Cluster expansion of a lattice gas on the hexagonal lattice of chains: how to share the energy among clusters

The infinite hexagonal lattice of chains consists of the integer points (x, y, z), with metric R² = 3x² + 3xy + 3y² + 2z². Each site has an occupation n = 0 or 1, and H = Σ V nᵢnⱼ + Σ W nᵢnⱼnₖ − Σ μ nᵢ, counting each pair once, with couplings labelled by symmetry class. W₁ acts on every image of the equilateral triangle (0,0,0), (1,0,0), (0,1,0) (2 per site). W₂ acts on every image of the right triangle (0,0,0), (1,0,0), (0,0,1) (12 per site).

class | R² | example | pairs per site
1 | 2 | (0,0,0) to (0,0,1) | 1
2 | 3 | (0,0,0) to (1,0,0) | 3
4 | 8 | (0,0,0) to (0,0,2) | 1

Bound the ground-state energy per site, E₀, for (V₁, V₂, V₄, W₁, W₂, μ) = (6, 5, −1, 1, −1, 12), (−3, 1, 1, −1, 1, 13) and (10, 6, 1, 3, 1, 6).

With spatial averages θ = ⟨n⟩, P = ⟨nᵢnⱼ⟩ and T = ⟨nᵢnⱼnₖ⟩, the energy per site is E = V₁P₁ + 3V₂P₂ + V₄P₄ + 2W₁T₁ + 12W₂T₂ − μθ. If a cluster's energy ε averages to E over its symmetry images, then E₀ ≥ min ε. Equal shares divide each coefficient by the number of such terms in the cluster. Optimized shares, from a linear program, move weight between terms that are congruent under the lattice's symmetries. Consistent marginals also allow differences of congruent products that are not in H, which average to zero too. Every bound is checked exactly on all states. The clusters need not be nested, and a site's letter also stands for its value.

sites | cluster | terms in θ, P₁, P₂, P₄, T₁, T₂ | states up to symmetry
5 | a (0,0,−1), b (0,0,0), c (1,0,0), d (0,1,0), e (0,0,1) | 5, 2, 3, 1, 1, 4 | 18
9 | a (0,0,−1), b (0,−1,0), c (1,−1,0), d (−1,0,0), e (0,0,0), f (1,0,0), g (−1,1,0), k (0,1,0), l (0,0,1) | 9, 2, 12, 1, 6, 12 | 78
10 | a (0,0,0), b (1,0,0), c (0,1,0), d (1,1,0), e (0,0,1), f (1,0,1), g (0,1,1), k (1,1,1), l (1,0,2), m (0,1,2) | 10, 6, 11, 2, 4, 28 | 360
12 | a (0,0,0), b (1,0,0), c (0,1,0), d (1,1,0), e (0,0,1), f (1,0,1), g (0,1,1), k (1,1,1), l (0,0,2), m (1,0,2), o (0,1,2), p (1,1,2) | 12, 8, 15, 4, 6, 40 | 720

The 5-site cluster can be checked by hand. The table below lists its states up to symmetry, with their sums of the terms in θ, P₁, P₂, P₄, T₁, T₂, and their energies.
For (6, 5, −1, 1, −1, 12), equal shares for (θ, P₁, P₂, P₄, T₁, T₂) are (−12/5, 3, 5, −1, 2, −3), which gives ε₁ ≥ −41/5. Adding (29/10)(a + e) − (29/15)(c + d) − (29/15)b, which averages to 0, gives ε₁′ ≥ −13/3.
For (−3, 1, 1, −1, 1, 13), equal shares are (−13/5, −3/2, 1, 1, −2, 3), which gives ε₂ ≥ −49/5. Adding (3/10)(a + e) − (6/5)(c + d) + (9/5)b + (14/5)cd − (7/5)(bc + bd), which averages to 0, gives ε₂′ ≥ −37/5.
For (10, 6, 1, 3, 1, 6), equal shares are (−6/5, 5, 6, 1, 6, 3), which gives ε₃ ≥ −13/5. Adding (2/5)(a + e) − (4/5)b, which averages to 0, gives ε₃′ ≥ −2.

abcde | sums of its terms | 5ε₁ | 6ε₁′ | 10ε₂ | 10ε₂′ | 5ε₃ | 5ε₃′
00000 | 0, 0, 0, 0, 0, 0 | 0 | 0 | 0 | 0 | 0 | 0
00001 | 1, 0, 0, 0, 0, 0 | −12 | 3 | −26 | −23 | −6 | −4
00010 | 1, 0, 0, 0, 0, 0 | −12 | −26 | −26 | −38 | −6 | −6
00011 | 2, 0, 0, 0, 0, 0 | −24 | −23 | −52 | −61 | −12 | −10
00110 | 2, 0, 1, 0, 0, 0 | 1 | −22 | −42 | −38 | 18 | 18
00111 | 3, 0, 1, 0, 0, 0 | −11 | −19 | −68 | −61 | 12 | 14
01000 | 1, 0, 0, 0, 0, 0 | −12 | −26 | −26 | −8 | −6 | −10
01001 | 2, 1, 0, 0, 0, 0 | −9 | −5 | −67 | −46 | 13 | 11
01010 | 2, 0, 1, 0, 0, 0 | 1 | −22 | −42 | −50 | 18 | 14
01011 | 3, 1, 1, 0, 0, 1 | −11 | −19 | −53 | −58 | 52 | 50
01110 | 3, 0, 3, 0, 1, 0 | 49 | 24 | −68 | −74 | 102 | 98
01111 | 4, 1, 3, 0, 1, 2 | 22 | 9 | −49 | −52 | 151 | 149
10001 | 2, 0, 0, 1, 0, 0 | −29 | 0 | −42 | −36 | −7 | −3
10011 | 3, 0, 0, 1, 0, 0 | −41 | −26 | −68 | −74 | −13 | −9
10111 | 4, 0, 1, 1, 0, 0 | −28 | −22 | −84 | −74 | 11 | 15
11001 | 3, 2, 0, 1, 0, 0 | −11 | 10 | −98 | −74 | 37 | 37
11011 | 4, 2, 1, 1, 0, 2 | −28 | −22 | −54 | −56 | 91 | 91
11111 | 5, 2, 3, 1, 1, 4 | −10 | −12 | −20 | −20 | 205 | 205

For (6, 5, −1, 1, −1, 12), take particles only where 2x − 2y + 3z ≡ 0, 1 mod 6 (6-site cell, space group P6₃/mmc). Its moments (θ, P₁, P₂, P₄, T₁, T₂) are (1/3, 0, 0, 1/3, 0, 0), so E₀ ≤ −13/3. The table gives a lowest state of each cluster under equal shares, and its lower bounds. Gaps, in brackets, are relative to the ordering energy (a uniformly random configuration’s energy minus this one’s), −9/4 + 13/3 = 25/12. Consistent marginals gain nothing over optimized shares on these clusters.

sites | lowest state | equal | optimized
5 | 10011 | −41/5 (186%) | −13/3
9 | 101100011 | −23/3 (160%) | −13/3
10 | 0110100111 | −301/55 (55%) | −13/3
12 | 100100101001 | −11/2 (56%) | −13/3

So E₀ = −13/3. On 5 sites equal shares pick 10011, which, averaged over the cluster's symmetries, gives ⟨b⟩ = 0 but ⟨a⟩ = 1, although these are congruent.

For (−3, 1, 1, −1, 1, 13), take vacancies only where 2x − 2y − z ≡ 0, 2 mod 6 (6-site cell, space group R-3m). Its moments are (2/3, 1/3, 1/2, 1/2, 1/2, 1/6), so E₀ ≤ −20/3. Gaps, in brackets, are relative to the ordering energy, −5 + 20/3 = 5/3. Consistent marginals gain nothing over optimized shares on these clusters.

sites | lowest state | equal | optimized
5 | 11001 | −49/5 (188%) | −37/5 (44%)
9 | 011111110 | −82/9 (147%) | −37/5 (44%)
10 | 1001100111 | −469/55 (112%) | −20/3
12 | 111110011111 | −124/15 (96%) | −20/3

So E₀ = −20/3. On 5 sites equal shares pick 11001, which gives ⟨c⟩ = 0 but ⟨a⟩ = 1.

For (10, 6, 1, 3, 1, 6), take particles only where x − y − z ≡ 0 mod 3 (3-site cell, space group R-3m). Its moments are (1/3, 0, 0, 0, 0, 0), so E₀ ≤ −2. Gaps, in brackets, are relative to the ordering energy, 13/2 + 2 = 17/2. Consistent marginals gain nothing over optimized shares on these clusters. An entry “same” repeats the bound to its left.

sites | lowest state | equal | optimized
5 | 10011 | −13/5 (7.1%) | −2
9 | 001100011 | −8/3 (7.8%) | −2
10 | 0010100110 | −12/5 (4.7%) | −2
12 | 001001001001 | −2 | same

So E₀ = −2.

The linear programs for the two largest clusters took 0.2 s on 10 sites and 0.4 s on 12 sites.